Bottom of the lowest band, from local energies, in a rhombohedral lattice with space group R3̄c

A particle in the infinite continuum has H = −∇² + V, where

V = −6 C₁
C₁ = cos(4x − 3y + z) − cos(4x − y − z) − cos(3x − 4y + z) + cos(3x + y − z) + cos(x − 4y − z) − cos(x + 3y + z)

The coordinates are the phases bᵢ·r of the conventional cell's reciprocal basis, so ∇² = ∂x² + ∂x∂y + ∂y² + 0.75∂z², with energies in units of ħ²b₁²/2m. Reciprocal vectors G = (h, j, l) have integer entries with j + l − h divisible by 3, and |G|² = h² + hj + j² + 0.75l². Bound the least energy E₀, which is measured from V's mean.

Bounds are rounded outwards (lower ones down, upper ones up). Percentages come from the printed numbers.

Term by term V ≥ −(6×6) = −36, and subdividing the cell proves V ≥ v = −28.8. To improve on E₀ ≥ −28.8, write H = (∇ + ∇S)†·(∇ + ∇S) + ε, with S real and periodic. Here ε = V + ∇²S − |∇S|² is the local energy of exp(−S). The first term is nonnegative and annihilates exp(−S), so min ε ≤ E₀ ≤ max ε (Barta).

Build S from C₁. Each symmetrized wave C below has −∇²C = tC, so its coefficient in ∇Cᵢ·∇Cⱼ is that in CᵢCⱼ times (tᵢ + tⱼ − t)/2.

wave | t | size at most
C₁ | 13.75 | 6
C₂ = cos(2x − y) + cos(x − 2y) + cos(x + y) | 3 | 3
C₃ = cos(2x + 2z) + cos(2y − 2z) + cos(2x − 2y − 2z) | 7 | 3
C₄ = cos(4x − 3y − 2z) + cos(4x − y + 2z) + cos(3x − 4y − 2z) + cos(3x + y + 2z) + cos(x − 4y + 2z) + cos(x + 3y − 2z) | 16 | 6
C₅ = cos(6x − 3y) + cos(3x − 6y) + cos(3x + 3y) | 27 | 3
C₆ = cos(5x + 2z) + cos(5y − 2z) + cos(5x − 5y − 2z) | 28 | 3
C₇ = cos(7x − 5y) + cos(7x − 2y) + cos(5x − 7y) + cos(5x + 2y) + cos(2x − 7y) + cos(2x + 5y) | 39 | 6
C₈ = cos(8x − 4y) + cos(4x − 8y) + cos(4x + 4y) | 48 | 3
C₉ = cos(7x − 2z) + cos(7y + 2z) + cos(7x − 7y + 2z) | 52 | 3
C₁₀ = cos(8x − 6y + 2z) + cos(8x − 2y − 2z) + cos(6x − 8y + 2z) + cos(6x + 2y − 2z) + cos(2x − 8y − 2z) + cos(2x + 6y + 2z) | 55 | 6

C₁² = 3 − C₂ − C₃ + C₄ − C₅ − C₆ + C₇ − C₈ − C₉ + (1/2) C₁₀, so |∇C₁|² = 165/4 − (49/4) C₂ − (41/4) C₃ + (23/4) C₄ − (1/4) C₅ + (1/4) C₆ − (23/4) C₇ + (41/4) C₈ + (49/4) C₉ − (55/8) C₁₀

For S = s₁C₁, ε has mean −41.25 s₁², and its terms include C₁ times −6 − 13.75 s₁.

The coefficient −24/55 would make ∇²S cancel V. Tuned for a term-by-term estimate, S = −0.14 C₁ gives
ε = −0.8085 − 4.075 C₁ + 0.2401 C₂ + 0.2009 C₃ − 0.1127 C₄ + 0.0049 C₅ − 0.0049 C₆ + 0.1127 C₇ − 0.2009 C₈ − 0.2401 C₉ + 0.13475 C₁₀.
The waves add up to at most 29.287 in size, so E₀ ≥ −30.10, which is no better than v.

Tuned for the true minimum, S = −0.23 C₁ gives
ε = −2.182125 − 2.8375 C₁ + 0.648025 C₂ + 0.542225 C₃ − 0.304175 C₄ + 0.013225 C₅ − 0.013225 C₆ + 0.304175 C₇ − 0.542225 C₈ − 0.648025 C₉ + 0.3636875 C₁₀.
Subdivision proves −14.61 ≤ ε ≤ 13.6 everywhere.

Since min ε is concave in S, it can be maximized numerically, and then proved by subdivision. The listed waves join S in order of their terms' sizes in the last ε above. The shortfall is measured from the upper end of −9.02 ≤ E₀ ≤ −9.01, which Ritz's method and a Schur complement give in 458 fully symmetric functions (the ground state is positive, so it has that symmetry).

waves in S | rounded coefficient of C₁ | E₀ ≥ | relative shortfall | time
C₁ | −0.23 | −14.61 | 62% | 0.1 s
+ C₂, C₁₀ | −0.28 | −12.96 | 44% | 3.0 s
+ C₄, C₇, C₉ | −0.30 | −11.81 | 31% | 1.1 s
+ C₃, C₅, C₆, C₈ | −0.30 | −11.26 | 25% | 1.2 s

Add one wave to C₁ and optimize again, for six of the nine others. C₂ with a rounded coefficient of 0.36 gives E₀ ≥ −14.10 (removing 9.1% of the shortfall), C₃ with 0.035 gives −13.82 (14%), C₄ with −0.056 gives −13.15 (26%), C₇ with 0.017 gives −13.98 (11%) and C₁₀ with 0.012 gives −13.00 (29%). C₉ removes little or nothing.

Second-order perturbation theory gives −6²×3/13.75 ≈ −7.855, which is provably too high, by about 13% of |E₀|.